Eight protons in the 0h11/2 shell with an attraction in J = 8 pairs alone: bounds on the lowest I = 2 level

Eight protons occupy one j = 11/2 orbit, a finite basis of 12 states. In MeV,
H = −n₈,
where n_J counts the pairs of angular momentum J = 0, 2, …, 10. The lowest level thus has as many J = 8 pairs as its quantum numbers permit. Bound E, the lowest of the three levels with total spin I = 2.

Bounds are rounded outwards (lower ones down, upper ones up). Gaps and percentages come from the printed numbers.

⟨H⟩ depends only on the mean n_J ≥ 0, so minimizing it under any conditions that every state obeys bounds E from below. There are 8·7/2 = 28 pairs, so E ≥ 28·(−1) = −28. Written as a sum over pairs, I² fixes X = 6 n₂ + 20 n₄ + 42 n₆ + 72 n₈ + 110 n₁₀ at I(I + 1) + 8·6·j(j + 1) = 6 + 1716 = 1722. These sum rules give −23.92, at n₀ = 49/12 and n₈ = 287/12.

The square of the rank-k multipole operator (k = 2, …, 11) can't be negative. Recoupled into pairs, it is G_k = 8 + 2 Σ R_k(J) n_J ≥ 0, with R_k(J) = −12{11/2 11/2 J; 11/2 11/2 k} (a 6j symbol). The four holes form pairs too. In a channel of w = 2J + 1 states, reordering the operators counts h_J = n_J + w(1 − 2·8/12) ≥ 0 of them, so n₀ ≥ 1/3, n₂ ≥ 5/3, n₄ ≥ 3, n₆ ≥ 13/3, n₈ ≥ 17/3 and n₁₀ ≥ 7. With v particles unpaired (the seniority), the quasi-spin Casimir gives n₀ = (8 − v)(6 − v)/24. The levels divide into 1 with v = 2 and 2 with v = 4, so n₀ ≤ 1.

Of these 17 inequalities the minimum violates ten. Each step imposes the violated one that raises the bound most. Only the closest runners-up are named, and bounds come from the unrounded minima.
1. Imposing n₁₀ ≥ 7 gives E ≥ −13.23, at n₀ = 70/9, n₈ = 119/9 and n₁₀ = 7. In its place, G₇ (which was −19) would give −17.17, G₂ (which was −8.3) would give −18.89 and n₆ ≥ 13/3 would give −21.39.
2. Imposing n₆ ≥ 13/3 gives E ≥ −10.70, at n₀ = 215/36, n₆ = 13/3, n₈ = 385/36 and n₁₀ = 7. In its place, G₃ (which was −15) would give −11.07, G₁₁ (which was −7.6) would give −11.70 and n₄ ≥ 3 would give −12.39.
3. G₃ = 8 − (6006 n₀ + 3198 n₂ − 1058 n₄ − 2730 n₆ + 294 n₈ + 2574 n₁₀)/3003 is −7.05 there. Imposing G₃ ≥ 0 gives E ≥ −9.81, at n₂ ≈ 5.22, n₄ ≈ 1.64, n₆ = 13/3, n₈ ≈ 9.80 and n₁₀ = 7. In its place, n₄ ≥ 3 would give −9.87.
4. Imposing n₄ ≥ 3 gives E ≥ −9.70, at n₀ ≈ 1.94, n₂ ≈ 2.03, n₄ = 3, n₆ = 13/3, n₈ ≈ 9.69 and n₁₀ = 7. In its place, G₈ (which was −3.4) would give −9.76.
5. Imposing n₀ ≤ 1 gives E ≥ −9.61, at n₀ = 1, n₂ = 101/33, n₄ = 3, n₆ = 13/3, n₈ = 317/33 and n₁₀ = 7. In its place, G₇ (which was −2.1) would give −9.63.
Now all 17 hold, and G₃ is no longer tight. The linear program's multipliers give a certificate, in which no term after the first is negative in this sector. Using Σ n_J = 28,
H = −317/33 + (52/33) h₁₀ + (6/11) h₆ + (7/33) h₄ + (1/11) (1 − n₀) − (1/66) (X − 1722) ≥ −317/33.
Leaving out one group at a time, the linear program falls to −12.06 without the hole pairs and to −9.63 without seniority, and can spare the even-rank G_k or the odd-rank G_k.

Trial states in this sector bound E from above. The one of seniority 2, with n_J ≈ 1.00, 2.90, 3.95, 5.14, 6.36, 8.65, gives E ≤ −6.36. One of greatest G₂, with n_J ≈ 0.88, 2.74, 4.62, 5.04, 5.74, 8.99, gives E ≤ −5.73. The best I = 2 vector in 31 determinants (30 ms), with n_J ≈ 0.49, 2.57, 3.54, 5.88, 8.36, 7.15, gives E ≤ −8.36. The best vector's excess of 1.25 MeV over −9.61 comes from the certificate's terms (multiplier times value in the unrounded state), led by (6/11)·1.55 for h₆ (68%), (52/33)·0.150 for h₁₀ (19%), (7/33)·0.545 for h₄ (9%) and (1/11)·0.511 for (1 − n₀) (4%).

For O of the form a†a†a† (T1) or a†a†a (T2), the three-body terms of O†O + OO† ≥ 0 cancel, which leaves 28 matrix conditions on the n_J, of size ≤ 6. Step 5 violates nine, above all T2 at rank 5/2. That one implies −140 n₀ − 39 n₂ + 28 n₄ + 188 n₆ − 33 n₈ − 57 n₁₀ ≥ 0, where step 5 has −77, and this cut alone gives −9.53. With all 28, a minimum (uncertified) has n_J ≈ 0.58, 3.05, 3.47, 4.54, 9.36, 7.00.
conditions | E ≥ | gap | time
sum rules | −23.92 | 1353% | <1 ms
linear program | −9.61 | 109% | 2 ms
+ T1 | −9.61 | 109% | 20 ms
+ T2 | −9.36 | 87% | 50 ms
Gaps to the upper bound are shares of the 1.15 MeV of binding below −7.21, the mean energy of all states. So −9.36 ≤ E ≤ −8.36 MeV, with the lower bound from the T2 row, whose own certificate isn't printed.

Adding ⟨H⟩ ≤ −8.36 and extremizing each n_J encloses its mean in the true lowest state.
J | linear program | + T1, T2
0 | 0.33 to 1.00 | 0.33 to 1.00
2 | 1.66 to 4.23 | 1.77 to 3.47
4 | 3.00 to 5.96 | 3.00 to 5.34
6 | 4.33 to 6.62 | 4.33 to 6.61
8 | 8.36 to 9.61 | 8.36 to 9.36
10 | 7.00 to 7.78 | 7.00 to 7.65